Contact forces on a line: energy bounds for ABCD with masses 4 : 2 : 6 : 3

Particles on a continuous line, at zero total momentum, have H = Σpᵢ²/2mᵢ − Σgᵢⱼ δ(xᵢ − xⱼ), with ħ = 1, masses m_A = 4, m_B = 2, m_C = 6 and m_D = 3, and couplings g_AB = 1, g_AC = 2, g_AD = 2, g_BC = 2, g_BD = 1 and g_CD = 1. Bound the bottom E of the spectrum of ABCD, and test its stability.

Bounds given as decimals are rounded outwards (lower ones down, upper ones up), and decimal values of ε down. Percentages come from the printed numbers.

Pairs. If the kinetic energy is shared out as Σaᵢⱼpᵢⱼ², with pᵢⱼ conjugate to xᵢ − xⱼ, each attractive pair contributes at least −g²/4a. With μ the reduced mass, the naive a = 1/(6μ) drops the pairs' overall motion, and Hall and Post's a = (mᵢ + mⱼ)/(2μΣm) does not. Their optimized version also mixes spectators' momenta into each pᵢⱼ (particles are numbered alphabetically). Percentages are gaps to the best upper bound, relative to its size.
The attractive pairs AB, AC, AD, BC, BD and CD get a = (1/8, 5/72, 7/72, 1/9, 5/36, 1/12) and E ≥ −2 − 72/5 − 72/7 − 9 − 9/5 − 3 = −1417/35 (100%), or a = (3/20, 5/36, 49/360, 8/45, 5/36, 3/20) and E ≥ −5/3 − 36/5 − 360/49 − 45/8 − 9/5 − 5/3 ≥ −25.31 (25%). With p₁₂ = (p₁ − p₂)/2 + (3/16)p₃ + (7/32)p₄, p₁₃ = (p₁ − p₃)/2 − (1/8)p₂, p₁₄ = (p₁ − p₄)/2 + (1/8)p₂ + (1/6)p₃, p₂₃ = (p₂ − p₃)/2 − (2/7)p₁ − (1/4)p₄, p₂₄ = (p₂ − p₄)/2 − (2/19)p₁ − (1/19)p₃ and p₃₄ = (p₃ − p₄)/2 + (1/6)p₁ + (5/24)p₂, the shares can be a = (0.11260, 0.15649, 0.18415, 0.21405, 0.11753, 0.092018), rounded down, and E ≥ −23.56 (16%).

Orderings. Cut space into the orderings of the particles, and split each contact's g into shares y and y′ for the two orderings that meet there. In one ordering, give the particles numbers u that step up by y from left to right. Completing the squares |∂ᵢΨ + 2mᵢuᵢΨ|², with Σmu shifted to 0, absorbs those shares and leaves the energy ε = −2[Σmu² − (Σmu)²/Σm], so E ≥ min ε. One choice is y = g/2. Another is Barta's, 2mᵢuᵢ = −∂ᵢ ln ψ for ψ = exp(−Σκᵢⱼ|xᵢ − xⱼ|) with κ = μg, and then ε is ψ's local energy. Mirror images are counted together.
Here κ = 4/3 (AB), 24/5 (AC), 24/7 (AD), 3 (BC), 6/5 (BD) and 2 (CD).
ordering | ε for y = g/2 | 2mu from ψ | its ε
ABCD | −268/15 | −1004/105, −43/15, 29/5, 232/35 | −23.61
ABDC | −172/15 | −1004/105, −43/15, 92/35, 49/5 | −22.64
ACBD | −74/3 | −1004/105, −1/5, 47/15, 232/35 | −21.21
ACDB | −202/15 | −1004/105, −1/5, 148/35, 83/15 | −331/15
ADBC | −156/5 | −1004/105, 8/35, −7/15, 49/5 | −19.50
ADCB | −292/15 | −1004/105, 8/35, 19/5, 83/15 | −20.30
BACD | −217/15 | −83/15, −724/105, 29/5, 232/35 | −23.73
BADC | −268/15 | −83/15, −724/105, 92/35, 49/5 | −22.76
BCAD | −412/15 | −83/15, −19/5, 284/105, 232/35 | −359/21
BDAC | −27 | −83/15, −148/35, −4/105, 49/5 | −18.64
CABD | −277/15 | −49/5, 4/105, 47/15, 232/35 | −17.79
CBAD | −412/15 | −49/5, 7/15, 284/105, 232/35 | −16.30
Halving is limited by ADBC, where u = (0, 1, 3/2, 5/2) and E ≥ −2[45 − 21²/15] = −156/5 (54%). Barta's choice is limited by BACD, and gives E ≥ −23.73 (17%).

Best shares. Maximizing min ε, with y + y′ ≥ g at each contact, is a convex problem, whose solution is rounded here. The last column compares its multipliers with the orderings' probabilities in the best one-term trial state, each rounded so that they add up to 1.
ordering | y | ε | probability
ABCD | 0.446, 1.114, 0.573 | −20.33 | 0.070 / 0.065
ABDC | 0.498, 1.005, 0.427 | −20.33 | 0.045 / 0.044
ACBD | 1.054, 0.886, 0.302 | −20.33 | 0.082 / 0.079
ACDB | 1.136, 0.661, 0.698 | −20.33 | 0.101 / 0.097
ADBC | 1.116, −0.005, 0.942 | −20.33 | 0.053 / 0.054
ADCB | 1.181, 0.339, 1.058 | −20.35 | 0.098 / 0.098
BACD | 0.554, 1.193, 0.613 | −20.35 | 0.118 / 0.111
BADC | 0.502, 1.202, 0.387 | −20.34 | 0.079 / 0.075
BCAD | 1.019, 0.807, 0.819 | −20.32 | 0.128 / 0.136
BDAC | 0.575, 0.798, 0.864 | −20.32 | 0.090 / 0.092
CABD | 0.946, 0.708, 0.425 | −20.35 | 0.069 / 0.074
CBAD | 0.981, 0.292, 0.884 | −20.34 | 0.067 / 0.075
So E ≥ −20.35, and with six decimals in y, E ≥ −20.332 (0.22%, 0.09 s).

Upper bounds. The state exp(−Σ c × gap between neighbours) is continuous if each rate c depends only on the two groups that the gap separates, and an ordering then has weight Π1/c, as does its mirror image.
Barta's ψ has c = 1004/105 (A|BCD), 83/15 (B|ACD), 49/5 (C|ABD), 232/35 (D|ABC), 87/7 (AB|CD), 205/21 (AC|BD) and 28/3 (AD|BC), and the weighted mean of its unrounded ε gives E ≤ −20.21. Rates (9.4, 5.5, 10, 6.8, 12, 9.9, 9.8) give −20.263, and a sum of six such terms gives −20.288 (2.4 s).

Result. The same method bounds the fragments, whose energies are the break-up thresholds. For the whole cluster, −20.332 ≤ E ≤ −20.288. The thresholds obey E(ACD) ≥ −11.758, E(ABC) ≥ −10.406, E(BC) + E(AD) ≥ −6.429 and E(BCD) ≥ −5.800, and the rest are no lower than the last, so ABCD is stable by at least 8.5.